XY network of six spins with a uniform cavity mode

With Pauli matrices X, Y, Z, and no cut-off on the quanta, whose energy is the unit,
H = h + a†a + gV(a + a†), g = 0.3,
h = X₁ + X₂ + X₃ + X₄ + X₅ + X₆ − 0.25(X₁X₂ + Y₁Y₂ + X₂X₃ + Y₂Y₃ + X₂X₄ + Y₂Y₄ + X₂X₆ + Y₂Y₆ + X₃X₄ + Y₃Y₄ + X₄X₅ + Y₄Y₅),
V = Z₁ + Z₂ + Z₃ + Z₄ + Z₅ + Z₆.
Enclose the lowest energy E.

Bounds are rounded outwards (lower ones down, upper ones up). Gaps come from the printed numbers.

h has the lowest level −7.570. With |A|² = A†A, dropping |a + gV|² leaves h − 0.09V² ≥ −8.109, where
V² = 6 + 2(Z₁Z₂ + Z₁Z₃ + Z₁Z₄ + Z₁Z₅ + Z₁Z₆ + Z₂Z₃ + Z₂Z₄ + Z₂Z₅ + Z₂Z₆ + Z₃Z₄ + Z₃Z₅ + Z₃Z₆ + Z₄Z₅ + Z₄Z₆ + Z₅Z₆).
The bound ignores the commutators
C = [h, V] = −2i(Y₁ + Y₂ + Y₃ + Y₄ + Y₅ + Y₆),
D = [V, C] = −4(X₁ + X₂ + X₃ + X₄ + X₅ + X₆),
C†C = 24 + 8(Y₁Y₂ + Y₁Y₃ + Y₁Y₄ + Y₁Y₅ + Y₁Y₆ + Y₂Y₃ + Y₂Y₄ + Y₂Y₅ + Y₂Y₆ + Y₃Y₄ + Y₃Y₅ + Y₃Y₆ + Y₄Y₅ + Y₄Y₆ + Y₅Y₆).

Eigenstates have ⟨[H, Va]⟩ = ⟨(C − V)a − gV²⟩ = 0. Adding cg times this and its adjoint turns the square into |a + g(1 − c)V − gcC|², and leaves h − g²[(1 + c²)V² − c(1 − c)D + c²C†C]. Its lowest level, a lower bound on E for any c, is at least −7.890 at c = 0.15, −7.863 at 0.2, −7.859 at 0.25, −7.879 at 0.3 and −7.997 at 0.4 (near the best of eleven values tried, 30 ms in all). For c = 0.25 the operator is
h − 0.095625V² + 0.016875D − 0.005625C†C = −0.70875 + 0.9325(X₁ + X₂ + X₃ + X₄ + X₅ + X₆) − 0.25(X₁X₂ + X₂X₃ + X₂X₄ + X₂X₆ + X₃X₄ + X₄X₅) − 0.295(Y₁Y₂ + Y₂Y₃ + Y₂Y₄ + Y₂Y₆ + Y₃Y₄ + Y₄Y₅) − 0.19125(Z₁Z₂ + Z₁Z₃ + Z₁Z₄ + Z₁Z₅ + Z₁Z₆ + Z₂Z₃ + Z₂Z₄ + Z₂Z₅ + Z₂Z₆ + Z₃Z₄ + Z₃Z₅ + Z₃Z₆ + Z₄Z₅ + Z₄Z₆ + Z₅Z₆) − 0.045(Y₁Y₃ + Y₁Y₄ + Y₁Y₅ + Y₁Y₆ + Y₂Y₅ + Y₃Y₅ + Y₃Y₆ + Y₄Y₆ + Y₅Y₆).

The adiabatic bound works with the coordinate q = (a + a†)/2 instead. The zero-point energy of an oscillator of frequency κ gives a†a ≥ (1 − κ²)q² − (1 − κ)/2, and what is left can be minimized at each q. The lowest level of h + 0.6qV is concave in q, so it lies above its chords, and its slope is at most 3.6 in size. At q = 0, ±0.4, …, ±2.4 it is at least −7.57, −7.685, −8.023, −8.566, −9.288, −10.159, −11.152. With κ = 0.55 the worst piece is −7.347 − 0.845q + 0.6975q² − 0.225, at q ≈ 0.606, so E ≥ −7.828. A finer and wider grid gives −7.803 at κ = 0.55, and a coherent state at q = 0 gives E ≤ −7.569.

Ritz gives −7.698 with 1 quantum, −7.727 with 2, −7.73809 with 4 and −7.7388262 with 8. From below, E ≥ x if every 64×64 pivot Fₙ = h + n − x − (n + 1)g²VFₙ₊₁⁻¹V is positive, where a completed square shows Fₙ ≥ n/2 for large n. With that and Ritz at 24 quanta, E is in [−7.7388276, −7.7388275] (0.1 s). Relative to the shift from h's level (≈ 0.169) the gaps are 219% (square), 71% (commutator) and 38% (adiabatic).

uncertified means | h | V² | D | C†C
lowest level at c = 0 | −7.43 | 7.57 | 23.75 | 18.87
at c = 0.25 | −7.46 | 7.15 | 23.80 | 20.11
Ritz state, with ⟨a†a⟩ ≈ 0.12 | −7.38 | 6.33 | 23.31 | 28.24

As g varies, with the lower bounds on the left:
g | square | commutator (c) | adiabatic (κ) | E | coherent state
0.075 | −7.598 | −7.584 (0.2) | −7.585 (0.97) | [−7.578, −7.577] | −7.569
0.15 | −7.684 | −7.628 (0.2) | −7.620 (0.9) | [−7.604, −7.603] | −7.569
0.225 | −7.844 | −7.711 (0.2) | −7.695 (0.75) | [−7.652, −7.651] | −7.569
0.3 | −8.109 | −7.859 (0.25) | −7.803 (0.55) | [−7.739, −7.738] | −7.569
0.45 | −9.521 | −9.216 (0.15) | −9.356 (0.05) | [−8.952, −8.951] | −8.867
0.6 | −13.955 | −13.869 (0.05) | −14.250 (0) | [−13.768, −13.767] | −13.748